Moments of a positive wave function for a sextic potential in three dimensions

(a) A particle in three dimensions has H = −∇² + V with V = r⁶/4 + 2r⁴ − 4r² (ħ²/2m = 1). E₀ is its lowest energy. Enclose E₀ by the method of Handy and Bessis, with no trial state.
(b) E₀ is its lowest energy with angular momentum ℓ = 2. The rest is as in (a).
(c) E₀ is its lowest energy with angular momentum ℓ = 3. The rest is as in (a).

Bounds are rounded outwards (lower ones down, upper ones up). Gaps and percentages come from the rounded numbers as printed.

(a) The ground state has no node, so work among radial states. Here ∇²ψ = ψ″ + 2ψ′/r, with weight r².

The lowest eigenfunction ψ is positive, so μₙ = (r²ⁿ e^(−r⁴/8 − r²), ψ) are moments of a positive measure; set μ₀ = 1. Moving H onto the test function gives Eμₙ = (H(r²ⁿ e^(−r⁴/8 − r²)), ψ), which fixes each next moment.

Eμ₀ = 6μ₀ − 11μ₁/2 gives μ₁ = (12 − 2E)/11. Now μ₁ ≥ 0, that is E ≤ 6.

Eμ₁ = −6μ₀ + 14μ₁ − 7μ₂/2 gives μ₂ = (4E² − 80E + 204)/77. By Cauchy–Schwarz, μ₀μ₂ − μ₁² ≥ 0, that is 4E² − 136E + 309 ≥ 0. Its real zeros are near 2.4484 and 31.6. It is negative on [2.45, 6], so E₀ < 2.45.

Eμ₂ = −20μ₁ + 22μ₂ − 3μ₃/2 gives μ₃ = (−8E³ + 336E² − 3368E + 5616)/231. By Cauchy–Schwarz, μ₁μ₃ − μ₂² ≥ 0, that is 4E⁴ − 216E³ + 3205E² − 16476E + 21681 ≥ 0. Its real zeros are near 1.98132, 7.54, 10.8 and 33.7. It is negative on [1.982, 2.45], so E₀ < 1.982.

Eμ₃ = −42μ₂ + 30μ₃ + μ₄/2 gives μ₄ = (−16E⁴ + 1152E³ − 25888E² + 193152E − 285552)/231. By Cauchy–Schwarz, μ₂μ₄ − μ₃² ≥ 0, that is −4E⁶ + 360E⁵ − 11933E⁴ + 181080E³ − 1261624E² + 3508920E − 3223395 ≥ 0. Its real zeros are near 1.944665, 2.85, 11.2, 16.0, 23.7 and 34.3. It is negative for E ≤ 1.9446, so E₀ > 1.9446.

So 1.9446 ≤ E₀ ≤ 1.9820, a gap of 1.0% of the zero-point energy (3.75). Numerically (uncertified) E₀ ≈ 1.94541. On the same scale the lower bound misses it by 0.022%, and the upper bounds 6.0000, 2.4500 and 1.9820 by 108%, 13% and 0.98%.

(b) Writing ψ = r²Yf(r), with Y a spherical harmonic, makes f a radial function in 7 dimensions, with ∇²f = f″ + 6f′/r and weight r⁶.

The lowest eigenfunction f is positive, so μₙ = (r²ⁿ e^(−r⁴/8 − r²), f) are moments of a positive measure; set μ₀ = 1. Moving H onto the test function gives Eμₙ = (H(r²ⁿ e^(−r⁴/8 − r²)), f), which fixes each next moment.

Eμ₀ = 14μ₀ − 7μ₁/2 gives μ₁ = (28 − 2E)/7. Now μ₁ ≥ 0, that is E ≤ 14.

Eμ₁ = −14μ₀ + 22μ₁ − 3μ₂/2 gives μ₂ = (4E² − 144E + 1036)/21. By Cauchy–Schwarz, μ₀μ₂ − μ₁² ≥ 0, that is 4E² − 168E + 1225 ≥ 0. Its real zeros are near 9.3918 and 32.6. It is negative on [9.4, 14], so E₀ < 9.4.

Eμ₂ = −36μ₁ + 30μ₂ + μ₃/2 gives μ₃ = (8E³ − 528E² + 10280E − 56112)/21. By Cauchy–Schwarz, μ₁μ₃ − μ₂² ≥ 0, that is −4E⁴ + 312E³ − 8441E² + 93660E − 361669 ≥ 0. Its real zeros are near 9.229337, 13.2, 22.3 and 33.3. It is negative for E ≤ 9.2293, so E₀ > 9.2293.

So 9.2293 ≤ E₀ ≤ 9.4000, a gap of 1.6% of the height above the bottom of the well (11.0). Numerically (uncertified) E₀ ≈ 9.23395. On the same scale the lower bound misses it by 0.042%, and the upper bounds 14.0000 and 9.4000 by 43% and 1.5%.

(c) Writing ψ = r³Yf(r), with Y a spherical harmonic, makes f a radial function in 9 dimensions, with ∇²f = f″ + 8f′/r and weight r⁸.

Eμ₀ = 18μ₀ − 5μ₁/2 gives μ₁ = (36 − 2E)/5. Now μ₁ ≥ 0, that is E ≤ 18.

Eμ₁ = −18μ₀ + 26μ₁ − μ₂/2 gives μ₂ = (4E² − 176E + 1692)/5. By Cauchy–Schwarz, μ₀μ₂ − μ₁² ≥ 0, that is 4E² − 184E + 1791 ≥ 0. Its real zeros are near 13.98612 and 32.0. It is negative on [13.987, 18], so E₀ < 13.987.

Eμ₂ = −44μ₁ + 34μ₂ + 3μ₃/2 gives μ₃ = (8E³ − 624E² + 15176E − 111888)/15. By Cauchy–Schwarz, μ₁μ₃ − μ₂² ≥ 0, that is −4E⁴ + 360E³ − 11647E² + 159804E − 788535 ≥ 0. Its real zeros are near 13.944542, 15.5, 28.4 and 32.2. It is negative for E ≤ 13.9445, so E₀ > 13.9445.

So 13.9445 ≤ E₀ ≤ 13.9870, a gap of 0.27% of the height above the bottom of the well (15.8). Numerically (uncertified) E₀ ≈ 13.94822. On the same scale the lower bound misses it by 0.024%, and the upper bounds 18.0000 and 13.9870 by 26% and 0.25%.